The zero-point energy of springs on an infinite decorated chain of three sites per cell

Each site has a position x and a momentum p = −i∂/∂x. H is the sum of h over all shifts of the site numbers by multiples of 3. Enclose the ground-state energy per cell, e₀, for
  (a) 2h = p₁² + p₂² + p₃² + 3x₁² + 3x₂² + 3x₃² + (x₁ − x₂)² + (x₂ − x₃)² + (x₂ − x₅)² + (x₂ − x₆)² + (x₃ − x₆)²
  (b) 2h = p₁² + p₂² + p₃² + 4x₁² + x₂² + 4x₃² + 2(x₁ − x₂)² + (x₂ − x₃)² + (x₂ − x₅)² + 3(x₂ − x₆)² + 3(x₃ − x₆)²

Bounds are rounded outwards (lower ones down, upper ones up), and the rounded matrix W has its diagonal lowered where the proof needs it. Percentages come from the rounded numbers as printed.

(a) The potential is xᵀKx/2, with K = {K₁₁ = 4, K₁₂ = −1, K₂₂ = 8, K₂₃ = −1, K₂₅ = −1, K₂₆ = −1, K₃₃ = 7, K₃₆ = −1}, symmetric and periodic, with traces taken per cell. Dropping the springs gives e₀ ≥ 3√3/2 ≥ 2.5980, and a product of Gaussians gives e₀ ≤ ½Σ√Kᵢᵢ = 1 + √2 + √7/2 ≤ 3.7371. The exact answer is ½ tr √K, so let W be a rounded, symmetric √K. With A = ∇ + Wx and R = K − W², 2H = A†·A + ΣWᵢᵢ + xᵀRx. If R is diagonally dominant then R ⪰ 0, and ½ tr W is a lower bound. The energy of the state exp(−xᵀWx/2) exceeds that by ¼ tr(RW⁻¹), which is at most (tr R)/(4w) if W ⪰ w > 0.

Take W = {W₁₁ = 1.9, W₁₂ = −0.2, W₂₂ = 2.6, W₂₃ = −0.2, W₂₅ = −0.2, W₂₆ = −0.2, W₃₃ = 2.5, W₃₆ = −0.2}.
Then R = {R₁₁ = 0.35, R₁₂ = −0.1, R₁₃ = −0.04, R₁₅ = −0.04, R₁₆ = −0.04, R₂₂ = 1.04, R₂₃ = −0.06, R₂₄ = −0.04, R₂₆ = −0.06, R₂₈ = −0.04, R₂₉ = −0.08, R₃₃ = 0.59, R₃₅ = −0.08, R₃₆ = −0.04, R₃₉ = −0.04}, whose diagonal dominates by 0.09, 0.5, 0.07. So e₀ ≥ 3.5. Gershgorin's discs give w = 1.6, and e₀ ≤ 3.5 + 1.98/(4·1.6) = 1219/320 ≤ 3.8094, which does not improve on the earlier upper bound.

Keeping only the entries with |i − j| ≤ 6, take W = {W₁₁ = 1.92, W₁₂ = −0.22, W₁₃ = −0.02, W₁₆ = −0.02, W₂₂ = 2.7, W₂₃ = −0.2, W₂₅ = −0.18, W₂₆ = −0.2, W₃₃ = 2.52, W₃₅ = −0.02, W₃₆ = −0.2}.
Then R = {R₁₁ = 0.2644, R₁₂ = 0.0084, R₁₃ = 0.0408, R₁₄ = −0.0004, R₁₅ = −0.044, R₁₆ = 0.0408, R₁₈ = −0.0004, R₁₉ = −0.004, R₂₂ = 0.5164, R₂₃ = −0.044, R₂₄ = −0.0436, R₂₅ = −0.072, R₂₆ = −0.0364, R₂₈ = −0.0364, R₂₉ = −0.076, R₃₃ = 0.4884, R₃₄ = −0.0084, R₃₅ = 0.0284, R₃₆ = −0.0364, R₃₈ = −0.0076, R₃₉ = −0.044}, whose diagonal dominates by 0.0732, 0.0108, 0.0412. So e₀ ≥ 3.57. Gershgorin's discs give w = 1.66, and e₀ ≤ 3.57 + 1.2692/(4·1.66) ≤ 3.7612, which does not improve on the earlier upper bound.

Hence 3.57 ≤ e₀ ≤ 3.7371, a gap of 15% of the upper bound on what the springs add (3.7371 − 2.598 = 1.1391). Numerically (uncertified) e₀ ≈ 3.6985, so the lower bound has 77% of the slack.

(b) Now K = {K₁₁ = 6, K₁₂ = −2, K₂₂ = 9, K₂₃ = −1, K₂₅ = −1, K₂₆ = −3, K₃₃ = 14, K₃₆ = −3}. Without springs, e₀ ≥ 5/2 = 2.5, and a product of Gaussians gives e₀ ≤ ½Σ√Kᵢᵢ = 3/2 + √6/2 + √14/2 ≤ 4.5956.

Take W = {W₁₁ = 2.3, W₁₂ = −0.4, W₂₂ = 2.7, W₂₃ = −0.2, W₂₅ = −0.2, W₂₆ = −0.5, W₃₃ = 3.3, W₃₆ = −0.4}.
Then R = {R₁₁ = 0.55, R₁₃ = −0.08, R₁₅ = −0.08, R₁₆ = −0.2, R₂₂ = 1.18, R₂₃ = −0.1, R₂₄ = −0.08, R₂₅ = −0.02, R₂₆ = −0.12, R₂₈ = −0.04, R₂₉ = −0.3, R₃₃ = 2.5, R₃₅ = −0.12, R₃₆ = −0.46, R₃₉ = −0.16}, whose diagonal dominates by 0.11, 0.26, 0.34. So e₀ ≥ 4.15. Gershgorin's discs give w = 1.2, and e₀ ≤ 4.15 + 4.23/(4·1.2) = 161/32 ≤ 5.0313, which does not improve on the earlier upper bound.

Keeping only the entries with |i − j| ≤ 6, take W = {W₁₁ = 2.34, W₁₂ = −0.38, W₁₃ = −0.02, W₁₅ = −0.02, W₁₆ = −0.04, W₂₂ = 2.74, W₂₃ = −0.2, W₂₄ = −0.02, W₂₅ = −0.2, W₂₆ = −0.48, W₂₈ = −0.02, W₃₃ = 3.52, W₃₅ = −0.02, W₃₆ = −0.44, W₃₉ = −0.02}.
Then R = {R₁₁ = 0.3772, R₁₂ = −0.1008, R₁₃ = 0.0136, R₁₄ = −0.016, R₁₅ = 0.0168, R₁₆ = 0.0392, R₁₇ = −0.0004, R₁₈ = −0.0124, R₁₉ = −0.0276, R₁,₁₁ = −0.0004, R₁,₁₂ = −0.0008, R₂₂ = 0.9956, R₂₃ = −0.0764, R₂₄ = 0.0156, R₂₅ = −0.0272, R₂₆ = −0.1396, R₂₇ = −0.0116, R₂₈ = 0.0596, R₂₉ = −0.316, R₂,₁₀ = −0.0004, R₂,₁₁ = −0.008, R₂,₁₂ = −0.0192, R₂,₁₄ = −0.0004, R₃₃ = 0.9488, R₃₄ = −0.0212, R₃₅ = −0.0224, R₃₆ = −0.0208, R₃₇ = −0.0008, R₃₈ = −0.0208, R₃₉ = −0.0624, R₃,₁₁ = −0.0008, R₃,₁₂ = −0.0176, R₃,₁₅ = −0.0004}, whose diagonal dominates by 0.0832, 0.052, 0.048. So e₀ ≥ 4.3. Gershgorin's discs give w = 1.18, and e₀ ≤ 4.3 + 2.3216/(4·1.18) = 7068/1475 ≤ 4.7919, which does not improve on the earlier upper bound.

Hence 4.3 ≤ e₀ ≤ 4.5956, a gap of 14% of the upper bound on what the springs add (4.5956 − 2.5 = 2.0956). Numerically e₀ ≈ 4.4943, so the lower bound has 66% of the slack.